Valence bonds for a Heisenberg magnet on a graph of five sites and five bonds

Site i has spin sᵢ and spin vector Sᵢ (ħ = 1). Enclose the lowest level E₀ of total spin 1/2, for
  (a) H = 4S₁·S₂ + 4S₁·S₃ + 4S₂·S₄ + 4S₃·S₄ + 3S₄·S₅, with all spins 1/2
  (b) H = S₁·S₂ + S₁·S₃ + 3S₂·S₄ + 3S₃·S₄ + S₄·S₅, with all spins 1/2
  (c) H = 3S₁·S₂ + 3S₁·S₃ − S₂·S₄ − S₃·S₄ + 3S₄·S₅, with all spins 1/2

Bounds, including those on percentages, are rounded outwards (lower ones down, upper ones up). Percentages come from the rounded numbers as printed.

(a) Let (i j) be the singlet ↑ᵢ↓ⱼ − ↓ᵢ↑ⱼ, and let the unpaired spin point up. A basis is a = (1 2)(3 4), b = (2 3)(4 5), c = (1 2)(4 5), d = (1 4)(2 3), e = (2 5)(3 4). The operator Tᵢⱼ = ½ − 2Sᵢ·Sⱼ is 1 minus the swap, and crossed bonds reduce by (1 3)(2 4) = (1 2)(3 4) + (1 4)(2 3) and (1 3)↑₂ = (1 2)↑₃ + (2 3)↑₁. It turns a, b, c, d, e into
  T₁₂: 2a, −c, 2c, −a, −a
  T₁₃: a + d, b + c, b + c, a + d, −a − b − c − d
  T₂₄: a + d, b + e, −a − b − d − e, a + d, b + e
  T₃₄: 2a, −e, −a, −a, 2e
  T₄₅: −c, 2b, 2c, −b, −b
Here H = 19/4 + K/2 with K = −4T₁₂ − 4T₁₃ − 4T₂₄ − 4T₃₄ − 3T₄₅, and
  Ka = −24a + 3c − 8d
  Kb = −14b
  Kc = 8a − 18c + 4d + 4e
  Kd = 3b − 8d
  Ke = 8a + 3b + 4c + 4d − 12e

The characteristic polynomial is x⁵ + 76x⁴ + 2196x³ + 30176x² + 197504x + 494592 = (x + 8)(x + 14)(x³ + 54x² + 896x + 4416). At x = −26.39 − u, x³ + 54x² + 896x + 4416 is −(u³ + 25.17u² + 135.1763u + 0.949…), which has no zero for u ≥ 0, and at x = −26.38 it has the other sign, about 0.40. The factor x + 14 vanishes at −14 and x + 8 vanishes at −8. So the lowest root lies between −26.39 and −26.38. Hence −8.445 ≤ E₀ ≤ −8.44. The best single pairing, (1 3)(2 4), has −6, so resonance supplies between 28% and 29% of E₀.

(b) Here H = 9/4 + K/2 with K = −T₁₂ − T₁₃ − 3T₂₄ − 3T₃₄ − T₄₅, and
  Ka = −12a + c − 4d
  Kb = −6b
  Kc = 6a + 2b − 5c + 3d + 3e
  Kd = b − 4d
  Ke = 2a − b + c + d − 9e

The characteristic polynomial is x⁵ + 36x⁴ + 488x³ + 3108x² + 9336x + 10656 = (x + 4)(x + 6)(x³ + 26x² + 204x + 444). At x = −12.64 − u, x³ + 26x² + 204x + 444 is −(u³ + 11.92u² + 26.0288u + 0.0381…), and at x = −12.63 it is about 0.22. The factor x + 6 vanishes at −6 and x + 4 vanishes at −4. So the lowest root lies between −12.64 and −12.63. Hence −4.07 ≤ E₀ ≤ −4.065. The best single pairing, (1 2)(3 4), has −3, so resonance supplies between 26% and 27% of E₀.

(c) Here H = 7/4 + K/2 with K = −3T₁₂ − 3T₁₃ + T₂₄ + T₃₄ − 3T₄₅, and
  Ka = −6a + 3c − 2d
  Kb = −8b
  Kc = −2a − 4b − 15c − d − e
  Kd = 3b − 2d
  Ke = 6a + 7b + 3c + 3d + 3e

The characteristic polynomial is x⁵ + 28x⁴ + 232x³ + 396x² − 1944x − 4032 = (x + 2)(x + 8)(x³ + 18x² + 36x − 252). At x = −14.23 − u, x³ + 18x² + 36x − 252 is −(u³ + 24.69u² + 131.1987u + 0.881…), and at x = −14.22 it is about 0.43. The factor x + 8 vanishes at −8 and x + 2 vanishes at −2. So the lowest root lies between −14.23 and −14.22. Hence −5.365 ≤ E₀ ≤ −5.36. The best single pairing, (1 3)(4 5), has −9/2, so resonance supplies between 16% and 17% of E₀.